Stretching zero-point energy of ethyl isocyanide

Consider the 8 bonds of ethyl isocyanide (SMILES [C-]#[N+]CC), leaving out all other motion: 1 is C–C (1.529 Å, a = 1.75 Å⁻¹); 2 is C–N (1.424 Å, a = 1.96 Å⁻¹); 3 is C–N (1.174 Å, a = 2.17 Å⁻¹); 4 and 5 are C–H (1.103 Å, a = 1.96 Å⁻¹); 6 is C–H (1.101 Å, a = 1.92 Å⁻¹); 7 and 8 are C–H (1.100 Å, a = 1.93 Å⁻¹). With Δrᵢ a bond's extension and aᵢ its Morse parameter, let xᵢ = aᵢΔrᵢ ∈ ℝ, pᵢ = −i∂/∂xᵢ and yᵢ = 1 − exp(−xᵢ). Wilson's kinetic matrix and B3LYP/def2-SVP force constants, rounded and without couplings under 0.4%, give symmetric matrices g and f. In cm⁻¹, H = p·gp + y·fy, with

p·gp = 8.6p₁² + 10p₂² + 12.3p₃² + 69.7(p₄² + p₅²) + 66.8p₆² + 67.5(p₇² + p₈²) − 3.7p₁p₂ − 3.4(p₁p₄ + p₁p₅ + p₁p₇ + p₁p₈ + p₂p₄ + p₂p₅) − 3.2p₁p₆ − 10p₂p₃ − 3.1p₄p₅ − 3.3(p₆p₇ + p₆p₈ + p₇p₈),
y·fy = 36900y₁² + 36500y₂² + 96600y₃² + 34100(y₄² + y₅²) + 36400y₆² + 36100(y₇² + y₈²) + 4900y₁y₂ + 1200(y₁y₄ + y₁y₅) + 620y₁y₆ + 890(y₁y₇ + y₁y₈) + 2400(y₂y₄ + y₂y₅) − 570(y₃y₄ + y₃y₅) + 590y₄y₅ + 290y₇y₈.

Bound its lowest eigenvalue E. All claims are about this model, not about experiment.

Bounds, including any figure marked "at least", are rounded outwards (lower ones down, upper ones up); within lower bounds, ε and d·η/2 are rounded up, and the bonds' energies down. The percentages below come from the printed numbers.

Uncoupled, each bond would be a Morse oscillator with energy √(gᵢᵢfᵢᵢ) − gᵢᵢ/4, in all 561.179 + 601.652 + 1086.962 + 2·1524.253 + 1542.633 + 2·1544.134 = 9929.200. Since |2gᵢⱼpᵢpⱼ| ≤ ε(gᵢᵢpᵢ² + gⱼⱼpⱼ²) for ε = |gᵢⱼ|/√(gᵢᵢgⱼⱼ), and likewise for f, paying for the cross terms leaves the shares (0.451, 0.219, 0.549, 0.842, 0.842, 0.883, 0.879, 0.879) of the gᵢᵢ and (0.864, 0.863, 0.99, 0.934, 0.934, 0.991, 0.982, 0.982) of the fᵢᵢ. So E ≥ 350.67 + 262.1 + 801.92 + 2·1352.49 + 1443.92 + 2·1435.45 = 8434.49, and with one quantum in bond 2 the next level is at least 8955.4.

Completing a square with any vector field F(x) gives p·gp ≥ div F − F·g⁻¹F. Take F = N(y − η) for a matrix N with diagonal d, so that div F = Σdᵢ(1 − yᵢ), and put η = f⁻¹d/2. What remains is a quadratic form, and

E ≥ tr N − d·η/2 whenever f − Nᵀg⁻¹N ⪰ 0.

For N = diag(359.9, 319.4, 807.7, 1452, 1452, 1479.7, 1483.3, 1483.3) that matrix has the pivots 20500, 22700, 19400, 2810, 2120, 2950, 2070, 10.6, and E ≥ 8837.3 − 78.57. The choice N = √(gf) makes the matrix vanish. Its trace is half the sum of the harmonic frequencies 958.3, 1160.7, 2265.4, 3048.0, 3058.6, 3103.9, 3153.6, 3160.2, which before their rounding is at least 9954.35. It has d = (551.85, 567.39, 1074.85, 1540.42, 1540.42, 1558.76, 1560.33, 1560.33) and η = (0.00567, 0.00594, 0.00569, 0.0221, 0.0221, 0.0214, 0.0215, 0.0215), whose unrounded values give d·η/2 ≤ 90.54.

From above, take the product of exp(−bᵢ(1 − mᵢ)xᵢ + bᵢyᵢ), with b = (65.5, 60.42, 88.62, 22.12, 22.12, 23.34, 23.13, 23.13) and means ⟨y⟩ = m = (0.00579, 0.00643, 0.00577, 0.0221, 0.0221, 0.0214, 0.0215, 0.0215). Its energy is 4920.32 (kinetic) + 4919.84 (variances) + 91.06 (m·fm). Ritz's method multiplies it by polynomials in y. Each distance below is to the best opposite bound, 9863.81 or 9864.04, relative to the anharmonic correction 90.54.

method | bound | distance | time
N diagonal | ≥ 8758.73 | 1220% | 30 ms
N on bonds that meet (34 entries) | ≥ 9845.3 | 21% | 80 ms
N full (64 entries) | ≥ 9863.81 | 0.25% | 30 ms
degree 0 (1 function) | ≤ 9931.3 | 75% | 50 ms
degree 2 (45 functions) | ≤ 9867.5 | 4.1% | 60 ms
degree 4 (495 functions) | ≤ 9864.22 | 0.45% | 90 ms
degree 6 (3003 functions) | ≤ 9864.04 | 0.25% | 200 ms

Temple's inequality cannot start, since 8955.4 is 909 below the trial energy. So 9863.81 ≤ E ≤ 9864.04 for ethyl isocyanide, and the uncoupled value is too high by at least 65.

Forcing some entries of N to zero, and maximizing its trace again, shows what the 5 kinds of pair with the largest |NᵢⱼNⱼᵢ| are worth; the loss is the fall in the lower bound. Couplings are relative to the geometric mean of the diagonal, and the correlation of the y's is the Ritz state's.

pairs | bonds | in g | in f | correlation | loss
(2,3) | C–N, C–N | −0.451 | 0 | −0.229 | 370
(1,2) | C–C, C–N | −0.199 | 0.067 | −0.142 | 76
(1,6) | C–C, C–H | −0.067 | 0.008 | −0.034 | 46
(1,7) (1,8) | C–C, C–H | −0.071 | 0.012 | −0.037 | 71
(6,7) (6,8) | C–H, C–H | −0.025 | 0 | −0.012 | 54

For other masses, recalculate the full N, and the Ritz value at degree 6 with b and m adapted to the new g. A deuteron on bond 4 makes g₄₄ = 37.6 and 9460.01 ≤ E ≤ 9460.24. A deuteron on bond 6 makes g₆₆ = 35.99 and 9455.67 ≤ E ≤ 9455.89. A deuteron on bond 7 makes g₇₇ = 36.37 and 9455.18 ≤ E ≤ 9455.40. In this model deuterium therefore prefers bond 7 (C–H), by at least 0.27 cm⁻¹.

Gaps and ratios use the printed bounds unless stated. Intermediate decimals and uncertified values are each rounded from full precision. The final lower bound is that of the full N, kept to eight decimals.